Is there a gap in a chain of 3 species with biased exchange?

Each site of an infinite chain has the states |0⟩, |1⟩, |2⟩, and H = Σhᵢ, where hᵢ acts on 2 consecutive sites as 2P₁ + P₂ + P₃ + (1/2)P₄, with orthogonal projectors on
P₁: 2|01⟩ − 3|10⟩
P₂: |02⟩ − 2|20⟩
P₃: |12⟩ − 2|21⟩
P₄: |11⟩
Bound Δ, the infimum of the positive spectrum over all finite defects and domain walls between zero-energy states.

All bounds are rounded outwards (lower ones down, upper ones up). The percentage width comes from the printed bounds, as does the percentage after “at least”, which is rounded down.

The moves conserve the counts N(1) and N(2). Up to period 3, the repeating patterns on which no term acts are 0 and 2.

Upper bounds. H maps a finite defect in such patterns only to other shapes and positions of it, and any positive level among these is at least Δ (z is the Bloch phase per step, tried at ±1). A search of hundreds of defects for low levels gave these examples:
- …000 2 000… only hops, in steps of 1. On it 5H = 5 − 2z − 2z⁻¹. At z = 1 this is 1/5.
- …000 1 000… only hops, in steps of 1. On it 13H = 26 − 12z − 12z⁻¹. At z = 1 this is 2/13.

On 3 sites, h₁+h₂ splits the strings on which it acts into connected classes:
001 010 100: [[8,−12,0], [−12,26,−12], [0,−12,18]]/13, eigenvalues 0, 14/13, 38/13
002 020 200 (and 2 more with this spectrum): [[1,−2,0], [−2,5,−2], [0,−2,4]]/5, eigenvalues 0, 3/5, 7/5
011 101 110: [[29,−24,0], [−24,52,−24], [0,−24,49]]/26, characteristic polynomial 676x³ − 3380x² + 4325x − 1114, eigenvalues 0.343, 1.54, 3.12
012 021 102 120 201 210: [[53,−26,−60,0,0,0], [−26,65,0,0,−26,0], [−60,0,103,−26,0,0], [0,0,−26,65,0,−26], [0,−26,0,0,92,−60], [0,0,0,−26,−60,142]]/65, characteristic polynomial x(5x − 3)(5x − 7)(25x³ − 150x² + 271x − 134), eigenvalues 0, 3/5, 0.805, 7/5, 2.30, …
111: 1
112 121 211: [[7,−4,0], [−4,10,−4], [0,−4,13]]/10, characteristic polynomial (x − 1)(100x² − 200x + 59), eigenvalues (10 − √41)/10, 1, (10 + √41)/10

A short certificate, checked exactly, is M = {h₁,h₂} + ΣᵢΣ_P aᵢ(P) g(P) Pᵢ ≥ 0, where h = Σg(P) P:
projector | g | a₁, a₂ | g − Σa
P₁ | 2 | 1.1, 0.78 | 0.12
P₂ | 1 | 0.4, 0.48 | 0.12
P₃ | 1 | 0.26, 0.62 | 0.12
P₄ | 1/2 | 0.14, 0.24 | 0.12
The anticommutators have total weight 1 at distance 1, as in H², and farther terms commute and have products ≥ 0. So the translates of M add up to at most H² − 0.12H, and Δ ≥ 0.12.

Lower bounds. Let εₘ be the least nonzero level of m consecutive terms with open ends. Terms more than 1 apart commute, so their products are ≥ 0, and ‖h‖ ≤ 2. Squaring the block and adding its translates, as Knabe did, then gives Δ ≥ (mεₘ − 2)/(m − 1), which no length below makes positive. More flexibly, a semidefinite program makes Σᵢⱼhᵢhⱼ/(m − |i − j|) − γΣhᵢ/m + Y⊗1 − 1⊗Y ≥ 0 on the block, where Y acts on the excited states of m − 1 terms, within each class of strings that they connect. Over all translates Y cancels and only distant products are missing, so H² ≥ γH and Δ ≥ γ.
m | largest matrix | εₘ ≥ | in the class of | unknowns in Y | γ | seconds
2 | 6 | 0.3434 | 011 | 4 | 0.125 | 0.04
3 | 12 | 0.2651 | 0112 | 40 | 0.134 | 0.09
4 | 30 | 0.2204 | 00112 | 312 | 0.137 | 0.3
5 | 90 | 0.1963 | 000112 | 2336 | 0.138 | 5
6 | 210 | 0.1803 | 0001122 | – | not run | 0.1

What mattered at m = 4. Each version of that inequality is limited by a worst block state (uncertified), whose products at distance 0, 1, … add up to about the best γ, in units of its energy. With Y = 0 it has 9, 27, 34, 30% of its energy on successive terms, whereas Y forces equal shares.
version | % of its energy in the leading parts of h | products by distance | γ
Y = 0 | P₄: 55, P₁: 45 | 1.174, −1.190, 0.001, 0.0001 | none
no products beyond distance 1 | P₄: 52, P₁: 35, P₃: 13, the rest: <1 | 1.091, −0.960 | 0.130
full | P₄: 48, P₁: 38, P₃: 13, P₂: 1 | 1.144, −1.009, 0.002, 0.001 | 0.137

So 0.138 ≤ Δ ≤ 2/13, a width of 10% of the upper bound. The level ε₆ exceeds Δ by at least 17%.